Young-diagram inequalities for an SU(3) branched chain with four sites and two pendant sites per cell

For each n ∈ ℤ, the sites aₙ, bₙ, cₙ and dₙ have three states (colours), P swaps two sites, and

H = Σₙ [P(aₙ, bₙ) + P(aₙ, aₙ₊₁) + P(bₙ, cₙ) + P(bₙ, dₙ)].

Bound the ground-state energy per cell, e, in exact rationals.

Bounds and percentage ranges are rounded outwards (lower ends down, upper ends up), but values after ≈ are rounded to the nearest. The gap and percentages come from the printed bounds.

Averaged over n, let x = ⟨P(aₙ, bₙ)⟩, y = ⟨P(aₙ, aₙ₊₁)⟩ and z = ⟨P(bₙ, cₙ) + P(bₙ, dₙ)⟩/2, so that e = x + y + 2z. A block here is two groups of sites, with one coupling inside each and one between them. The sum P(A) of all swaps in a group equals Σ(column − row) over the boxes of its Young diagram, which has at most three rows and is written by row lengths. The swaps across are P(A; B) = P(A ∪ B) − P(A) − P(B), and α⊗β → γ gives the diagrams of A, B and A ∪ B. A block's lowest level, averaged over its images under the lattice's symmetries, is a linear inequality on the means, and a linear program combines these.

Single bonds give x ≥ −1, y ≥ −1 and z ≥ −1, so e ≥ −1 − 1 − 2 = −4. Such blocks of three gain nothing in x, y and z alone.

Blocks of four sites:
- P(a₁, c₁, d₁; b₁) is least for [21]⊗[1] → [211], at −2 − 0 = −2, so x + 2z ≥ −2 (the last optimum had −3).
Then e = (x + 2z) + y ≥ −2 − 1 = −3. An optimal point is x = 0, y = −1, z = −1. Such blocks of five or six gain nothing in x, y and z alone.

All two-group blocks of up to six among nine consecutive sites (ordered a₁, b₁, c₁, d₁, a₂, …), with 18 unknowns, stay at −3.

From above, take products of antisymmetrized blocks. A swap is −1 inside one, and between blocks its mean is the chance of equal colours. Periods of 1, 2 and 3 cells were searched.
- Single sites, repeated every two cells: give colour 1 to a₁, c₁, d₁, b₂ and colour 2 to b₁, a₂, c₂, d₂. Then x = 0, y = 0 and z = 0, so e ≤ 0.
- Pairs, repeated every three cells: antisymmetrize b₁c₁ in colours {1, 2}, a₂a₃ in colours {1, 2}, b₂c₂ in colours {1, 3} and b₃c₃ in colours {1, 3}; give colour 2 to d₂, d₃ and colour 3 to a₁, d₁. Then x = (0 + 2×1/4)/3 = 1/6, y = (2×0 − 1)/3 = −1/3 and z = (−3×1 + 3×0)/6 = −1/2, so e ≤ −7/6 ≈ −1.1667.
- Up to three sites, repeated every three cells: antisymmetrize a₁a₂a₃ in a singlet, b₁c₁d₁ in a singlet, b₂c₂d₂ in a singlet and b₃c₃d₃ in a singlet. Then x = 1/3, y = (−2×1 + 1/3)/3 = −5/9 and z = −1, so e ≤ −20/9 ≈ −2.2222.

Numerically, weighted clusters of 9 sites certify e ≥ −2.854 (0.5 s for the best cluster tried), and a matrix-product state of bond dimension 32 certifies e ≤ −2.560 (4 s). The gap between the rational bounds −3 and −20/9 is 0.778, about 20% of the best upper bound's depth below the infinite-temperature energy of 4/3. By the numerical bounds, the rational lower bound's own error is 18 to 57% of that gap.

The matrix-product state has x = −0.078, y = −0.620 and z = −0.931 (uncertified).

With coupling J on the z bonds, e = x + y + 2Jz. Other blocks then matter too:
- P(a₁, b₂, a₃; a₂) is least for [21]⊗[1] → [211], at −2 − 0 = −2, so x + 2y ≥ −2.

J | optimal x, y, z | e ≥
0 to 1/2 | −1, −1/2, −1/2 | −3/2 − J
1/2 to 4 | 0, −1, −1 | −1 − 2J